Size consistency of a 2-RDM bound: 5 electrons in 4 orbitals of Si₅⁻ as a flat ring with equal angles and spacing 3.05 Å, far from 3 electrons in 3 orbitals of Ti(O)H

A. Si₅⁻, as a flat ring with equal angles and spacing 3.05 Å. We keep 5 electrons in 4 localized ROHF/6-31G* orbitals of the doublet, and freeze the other 66. Filled in the mean field: 1 = s(Si5), 2 = σ(Si1–Si5–Si4). Half filled: 3 = σ′(Si1–Si5–Si4). Empty: 4 = σ*(Si1–Si5).

B. Ti(O)H, linear at the metal. It lies along z. We keep 3 electrons in 3 localized ROHF/def2-SVP orbitals of the doublet, and freeze the other 28. Filled in the mean field: 5 = s(O). Half filled: 6 = dx²−y²(Ti). Empty: 7 = sd(Ti).

H = Σ h_pq E_pq + ½ Σ (pq|rs)(E_pq E_rs − δ_qr E_ps), where E_pq = a_p†a_q + b_p†b_q, and a and b annihilate up and down electrons. Our bounds are for this finite model, defined by these rounded integrals, with h_pq = h_qp, (pq|rs) = (qp|rs) = (rs|pq) and all others zero. All energies are in millihartree.
h11 = −1546, h22 = −1106, h33 = −1101, h44 = −918, h55 = −2001, h66 = −993, h77 = −859, h13 = 44, h14 = 105, h24 = 147, h34 = 122, h57 = 73
(11|11) = 381, (11|22) = 275, (11|33) = 296, (11|44) = 277, (22|22) = 257, (22|33) = 234, (22|44) = 247, (33|33) = 266, (33|44) = 237, (44|44) = 302, (55|55) = 834, (55|66) = 263, (55|77) = 271, (66|66) = 685, (66|77) = 403, (77|77) = 318
(12|12) = 51, (13|13) = 60, (14|14) = 39, (23|23) = 28, (24|24) = 51, (34|34) = 35, (57|57) = 23, (67|67) = 17
(11|13) = −23, (11|14) = −38, (11|24) = −60, (11|34) = −50, (22|13) = 11, (22|14) = −17, (22|24) = −19, (22|34) = −11, (33|13) = −24, (33|14) = −14, (33|24) = −30, (33|34) = −33, (44|12) = 32, (44|13) = 6, (44|14) = −20, (44|23) = 34, (44|24) = 10, (44|34) = 4, (55|57) = −100, (66|57) = 28, (77|57) = 10
(12|14) = −25, (12|23) = 19, (12|24) = 13, (12|34) = 16, (13|14) = −16, (13|24) = 19, (13|34) = 14, (14|23) = 3, (14|24) = 13, (14|34) = 5, (23|24) = 16, (23|34) = 8, (24|34) = 35, (56|67) = 2

A and B are so far apart that they don't interact, but we treat them as one system, so N = 8. Does the error of a lower bound add over the two, and how cheaply can we bound the energy E of the lowest triplet to within 0.2, using no density matrix that covers a whole molecule? The variational 2-RDM (two-electron reduced density matrix) lower bound, or bootstrap, is a semidefinite program. Its unknowns are the one- and two-body moments (expectation values), and it minimizes ⟨H⟩ under conditions that the true state meets. The moments that it finds, the minimizer, need not be those of any state. They can be taken real, and averaged over spin rotations, the changes of orbitals' signs that leave H unchanged and a common phase of A's orbitals. For an open shell, averaging over rotations makes the program smaller but the bound weaker. We start with the sum rules ⟨N⟩ = 8, ⟨E_pq N⟩ = 8⟨E_pq⟩ and ⟨S²⟩ = 2, and with ⟨O†O⟩ ≥ 0 for every O that removes two electrons (the P condition), adds two (Q) or moves one (G). At each step we try further conditions, going on to larger ones, up to a limit, if none gains much. We shortlist them by their results, and from that list keep the cheapest that meets the target, or else the cheapest that gains at least nine tenths as much as the best.

For orbital 1, say, α1 = a1†a1, β1 = b1†b1, α1′ = 1 − α1, n1 = E11, m1 = 2 − n1, q1 = n1 − 1, S1 is its spin, and z1, s1 and d1 project on zero, single and double occupation. A configuration lists the number of electrons in each orbital. The upper bound comes from a trial state, here the lowest triplet eigenvector, at −7448.009. Its main configurations, with their weights rounded down, are 2210210 95.9%, 2012210 1.4%, 2102210 0.88%, 2021210 0.52%, 2111210 0.24%, 2120210 0.22%. Numbers are computed in floating point unless they are called proved. Proved bounds are rounded outwards. Unproved energies and gains can be off by 1 in their last digit, as we round them so that they add up. Working uses the printed numbers, an expectation value given without working uses the unrounded moments, and a 0 may be a small number rounded.

The best way to share the electrons is A with 5 electrons and spin ½, at −3812.735, and B with 3 electrons and spin ½, at −3635.274. On each alone, P, Q and G leave gaps of 0.980 and 0.005, which add up to 0.985. H has no terms that link A and B, so equally good minimizers can differ in the moments that do, and a difference or violation there may cost no energy.

Step 1. P, Q and G give −7454.146, which leaves a gap of 6.137. We show a few of the moments, rounded, in units of 10⁻⁴. We mostly pick ones that differ a lot from the trial state's, or that a test below depends on.
moment | meaning | trial state | minimizer
n7 | electrons in sd(Ti) of B | 3 | 811
q3 | excess electrons in σ′(Si1–Si5–Si4) of A | 10 | −639
q6 | excess electrons in dx²−y²(Ti) of B | 0 | 386
m2q6 | holes in σ(Si1–Si5–Si4) of A times excess electrons in dx²−y²(Ti) of B | 0 | −178
q6n7 | excess electrons in dx²−y²(Ti) of B times electrons in sd(Ti) of B | 0 | −504
E32² | a pair from σ(Si1–Si5–Si4) of A to σ′(Si1–Si5–Si4) of A | 21 | −506
E41² | a pair from s(Si5) of A to σ*(Si1–Si5) of A | −797 | −1164
Against the trial state, the minimizer changes the terms of H that move no electrons by +0.52. Among the others, it saves most on moving a pair from σ(Si1–Si5–Si4) of A to σ′(Si1–Si5–Si4) of A (−1.48), then a pair from s(Si5) of A to σ*(Si1–Si5) of A (−1.43), then a pair from s(Si5) of A to σ′(Si1–Si5–Si4) of A (−1.10).

From the trial state to the minimizer, A's mean number of electrons goes 5.0000 → 4.8806, its variance 0.0000 → 0.0072 and its squared spin 0.7500 → 0.7248. A's energy changes by +0.950, and B's by −7.087.

To find the numbered tests, we scan thousands of simple inequalities at the minimizer, and pick a few that it breaks, favouring short ones with a large estimated gain. For contrast, we sometimes add one that it meets.

(1) An orbital that is empty or doubly occupied acts as a spin ½ (Anderson's pseudospin), which adding a pair flips. W = ¼[(n2 − 1)(n6 − 1) + (E26² + E62²)] is a product of the pseudospins of σ(Si1–Si5–Si4) of A and dx²−y²(Ti) of B. It is ¼ or −¾ if neither is singly occupied, and otherwise 0. So W ≤ ¼(1 − s6).
⟨¼(1 − s6) − W⟩ = ⟨¼ − ¼ q6 − ¼ s6 + ¼ m2q6 − ½ E62²⟩ = 2500 − ¼(386) − ¼(9613) + ¼(−178) − ½(0) ≈ −44, which is impossible. The trial state gives 0.

(2) X = q6 + n7, the electrons in dx²−y²(Ti) of B and sd(Ti) of B less 1, takes integer values, so X² ≥ X.
⟨X⟩ = ⟨q6 + n7⟩ = 386 + 811 = 1197
⟨X²⟩ = ⟨1 + n7 − s6 + 2 d7 + 2 q6n7⟩ = 10000 + 811 − 9613 + 2(15) + 2(−504) = 220
⟨½X(X − 1)⟩ = ½(220) − ½(1197) = −488.5, which is impossible. The trial state gives 1.3.

Erdahl's T1 condition is ⟨O†O + OO†⟩ ≥ 0 for any sum O of products of three annihilators. The three-body terms cancel. T2 is like T1, but for products of a creator followed by two annihilators. T2′ extends T2 by letting each of its two squares add its own single annihilators, on any of the same orbitals, to O. Braces limit O to some orbitals. Three sets in braces give the orbitals for each of O's three factors. Doublet or quartet limits O to that spin. We can ask that a few orbitals have a positive reduced density matrix, with only the electron numbers and spins that the other orbitals can complete. Its higher moments are new unknowns, shared with any other condition on those orbitals. A triangle inequality says that the probabilities of an occupation pattern on three spin orbitals and of its opposite have a nonnegative sum.
A condition's cost is its number of Lagrange multipliers: one for an equation or inequality, and r(r + 1)/2 for each spin block with r rows, which makes 3724 for P, Q and G. Its least eigenvalue is that of its matrix at the current minimizer, in the moments' units, with a row for each distinct product of operators. Its gain is the rise in the bound when we add it and solve again. A density matrix has a row for each allowed state. Higher moments are chosen to make the least eigenvalue as large as possible, even where kept conditions share them.
We usually include T1 or T2 on one whole molecule, drawn at random. To search for good orbitals for another condition, we estimate the gains of many choices, solve with up to three of the most promising, and list the best. Other candidates may just take the orbitals of a numbered test. In all we solve with 15 conditions, and list 11.
condition | cost | least eigenvalue | gain
(2) alone | 1 | – | 4.949
(1) alone | 1 | – | 0.053
T1 on {6}{6}{7} | 1 | −252 | 3.184
density matrix of {6,7} | 15 | −63 | 4.953
T2 on {2,6} | 39 | −89 | 0.053
(1) for every choice of orbitals | 42 | – | 0.078
quartet T2 on {1,3,4}†{1,3,4}{2,3,4} | 171 | −41 | 0.651
T1 on {4,5,6,7} | 220 | −252 | 3.190
T1 on {1,2,3,4} | 220 | −276 | 3.178
T2′ on {3,4}†{1,2,4}{1,2,4} | 372 | −27 | 0.233
all triangle inequalities | 728 | −252 | 3.312
We keep (2) alone, and the gap falls to 1.188.

Step 2.
moment | meaning | trial state | minimizer
d4 | σ*(Si1–Si5) of A doubly occupied | 268 | 289
q3 | excess electrons in σ′(Si1–Si5–Si4) of A | 10 | 109
z2 | σ(Si1–Si5–Si4) of A empty | 194 | 225
S2·S6 | spin correlation of σ(Si1–Si5–Si4) of A and dx²−y²(Ti) of B | 26 | 129
E41² | a pair from s(Si5) of A to σ*(Si1–Si5) of A | −797 | −980

A's mean number of electrons goes 5.0000 → 4.9982, its variance 0.0000 → 0.0010 and its squared spin 0.7500 → 0.7460. A's energy changes by −1.199, and B's by +0.011.

(3) The spin of dx²−y²(Ti) of B can couple to σ(Si1–Si5–Si4) of A only while that holds one electron, and S2·S6 is −¾ in a singlet and ¼ in a triplet. So S2·S6 ≤ ¼ s2.
⟨¼ s2 − S2·S6⟩ = ¼(196) − 129 = −80, which is impossible. The trial state gives 17.9. Mixing in 80/97.9 ≈ 82% of the trial state would repair it, so alone it can close at most that much of the gap.

(4) This tests the amplitude for moving two electrons from σ(Si1–Si5–Si4) of A to σ′(Si1–Si5–Si4) of A and σ*(Si1–Si5) of A with the T2 operators u = b4†a2a4, v = b4†a3a4 and w = b2†a3a4, writing (u,v) for ⟨u†v + vu†⟩.
(u,u) = ⟨α2α4β4′ + α2′α4′β4⟩ = ⟨½ n4 − d4 + ⅔ S2·S4⟩ = ½(647) − 289 + ⅔(−28) ≈ 15.8
(v,v) = ⟨α3α4β4′ + α3′α4′β4⟩ = ⟨½ n4 − d4 + ⅔ S3·S4⟩ = ½(647) − 289 + ⅔(−6) = 30.5
(w,w) = ⟨β2′α3α4 + β2α3′α4′⟩ = ⟨½ − ¼ m2 − ½ q3 − ¼ n4 + ¼ m2q3 + ¼ m2n4 + ¼ q3n4 + ⅓ S2·S3 + ⅓ S2·S4 + ⅓ S3·S4⟩ = 5000 − ¼(647) − ½(109) − ¼(647) + ¼(136) + ¼(1014) + ¼(−13) + ⅓(−5) + ⅓(−28) + ⅓(−6) ≈ 4893
(u,v) = ⟨a3†a2α4 − a3†a2β4⟩ = ⟨−⅙ E32n4 − ⅓ E42E34⟩ = −⅙(−348) − ⅓(167) ≈ 2.3
(u,w) = ⟨−a3†b4†b2a2⟩ = ⟨−½ E32E42⟩ = −½(−846) = 423
(v,w) = ⟨b4†b2 − b4†b2α3 − b4†b2α4⟩ = ⟨⅙ E42 − ½ E42n4 − ⅓ E42q3 − ⅙ E32E43⟩ = ⅙(417) − ½(−72) − ⅓(−39) − ⅙(−372) = 180.5
For O = 13u + 4v − w, (O,O) = 169(15.8) + 16(30.5) + 4893 + 104(2.3) − 26(423) − 8(180.5) ≈ −4152, which is impossible. The trial state gives 2382. So alone it can close at most 4152/6534 ≈ 64% of the gap.

(5) Let T = S4 + S5 + S6, the spin of σ*(Si1–Si5) of A, s(O) of B and dx²−y²(Ti) of B, and X = s6 − s4 − s5. If just 6 is singly occupied, X = 1 and a spin is left over, so T² ≥ ¾. Otherwise X ≤ 0. So T² ≥ ¾X.
⟨T² − ¾X⟩ = ⟨(3/2) s4 + (3/2) s5 + 2 S4·S5 + 2 S4·S6 + 2 S5·S6⟩ = (3/2)(69) + (3/2)(1) + 2(0) + 2(−17) + 2(0) = 71, so it holds. The trial state gives 221.

We solve with 17 conditions, and list 10.
condition | cost | least eigenvalue | gain
(4) alone | 1 | – | 0.105
(3) alone | 1 | – | 0.000
density matrix of {6,7} | 15 | −0.29 | 0.004
T1 on {5,6,7} | 37 | −1.5 | 0.013
T2 on {2,3} | 39 | −20 | 0.003
quartet T2 on {1,3,4}†{1,4}{2,4} | 45 | −13 | 0.138
T2 on {2,4}†{4}{2,3} | 46 | −26 | 0.125
T1 on {1,3}{2,4}{1,2,3,4} | 146 | −46 | 0.399
T1 on {1,2,3,4} | 220 | −56 | 0.614
T2′ on {3,4}†{1,2}{2,4} | 274 | −11 | 0.076
The last addition has cut the gain of the density matrix of {6,7} from 4.953 to 0.004. We keep T1 on {1,2,3,4}, and the gap falls to 0.574.

Step 3.
moment | meaning | trial state | minimizer
q3 | excess electrons in σ′(Si1–Si5–Si4) of A | 10 | 36
m2n4 | holes in σ(Si1–Si5–Si4) of A times electrons in σ*(Si1–Si5) of A | 933 | 967
m2q3 | holes in σ(Si1–Si5–Si4) of A times excess electrons in σ′(Si1–Si5–Si4) of A | 60 | 102
S2·S6 | spin correlation of σ(Si1–Si5–Si4) of A and dx²−y²(Ti) of B | 26 | 90
E42E43 | electrons from σ(Si1–Si5–Si4) of A to σ*(Si1–Si5) of A and from σ′(Si1–Si5–Si4) of A to σ*(Si1–Si5) of A | −980 | −1065

A's mean number of electrons goes 5.0000 → 4.9991, its variance 0.0000 → 0.0003 and its squared spin 0.7500 → 0.7411. A's energy changes by −0.546, and B's by −0.028.

(6) An odd number of electrons in molecule A leaves a net spin. With Y = m1 + m2 − q3 − n4 and T = S1 + S2 + S3 + S4, Y + 2Tz is odd, so its square is at least 1, and averaging over rotations gives 3Y² + 4T² ≥ 3.
⟨Y²⟩ = ⟨1 + m1 + m2 + n4 + 2 z1 + 2 z2 − s3 + 2 d4 + 2 m1m2 − 2 m1q3 − 2 m1n4 − 2 m2q3 − 2 m2n4 + 2 q3n4⟩ = 3
⟨T²⟩ = ⟨¾ s1 + ¾ s2 + ¾ s3 + ¾ s4 + 2 S1·S2 + 2 S1·S3 + 2 S1·S4 + 2 S2·S3 + 2 S2·S4 + 2 S3·S4⟩ = 7411
⟨3Y² + 4T² − 3⟩ = 3(3) + 4(7411) − 30000 = −347, which is impossible. The trial state gives 0.

(7) While dx²−y²(Ti) of B holds one electron, the other orbitals have spin ½ or 3/2, to make 1 in all. Then S6·S = ½(S² + S6² − (S − S6)²) is 1 or −½. So S6·S ≤ s6.
⟨S6·S⟩ = ⟨¾ s6 + S1·S6 + S2·S6 + S3·S6 + S4·S6 + S5·S6 + S6·S7⟩ = ¾(9998) + 5 + 90 + 2436 + 11 + 0 + 2 = 10042.5
⟨s6 − S6·S⟩ = 9998 − 10042.5 = −44.5, which is impossible. The trial state gives 0.2.

We solve with 17 conditions, and list 9.
condition | cost | least eigenvalue | gain
(6) alone | 1 | – | 0.128
(7) alone | 1 | – | 0.088
(7) for every choice of orbitals | 7 | – | 0.107
T1 on {4,6,7} | 37 | −11 | 0.018
T2 on {2,6} | 39 | −27 | 0.022
T1 on {1,3}{2,4}{1,2,3,4} | 146 | 0 | 0.000
quartet T2 on {1,2,3,4} | 300 | −20 | 0.306
T2′ on {1,2,3,4}†{4}{2,3} | 336 | −18 | 0.152
T2 on {1,2,3,4} | 2380 | −28 | 0.458
We keep T2 on {1,2,3,4}, and the gap falls to 0.116.

In place of our additions, the density matrices of {1,2,3,4} and {5,6,7} would treat each molecule exactly, cost 982 and leave 0.000. Since H conserves A's number of electrons, we could also fix it with further sum rules, and take the least of the bounds for all possible numbers. For those nearest the trial state's, P, Q and G alone then give −7289.244 for 4, −7448.998 for 5 and −6748.720 for 6.

Our three additions cost 2601, and meet the target. Leaving out each addition in turn would lose 2.302, 0.083 and 0.458. So T1 on {1,2,3,4}, the costliest that the target can spare, could now be dropped, which would save 220 and leave a gap of 0.199. For comparison, P, Q and G would leave 0.934 with all of T1 at a cost of 6958, or 3.611 with all of T2′ at a cost of 74781.

For the member of the multiplet with Sz = S, which S₊ annihilates, instead of the average over rotations, P, Q and G alone would cost 10675 and leave an energy gap of 0.385.

For the conditions that we kept, the Lagrange multipliers write H as a constant plus terms with nonnegative expectation values (a sum-of-squares certificate, too long to print). Rounding them and the trial state, checking in exact arithmetic and rounding the result outwards proves −7448.126 ≤ E ≤ −7448.008.
Evaluating the certificate in the trial state shows where the remaining gap is, rounded so as to add up: 0.003 in P, 0.018 in Q, 0.047 in G, 0.026 in (2), 0.010 in T1 on {1,2,3,4} and 0.012 in T2 on {1,2,3,4}.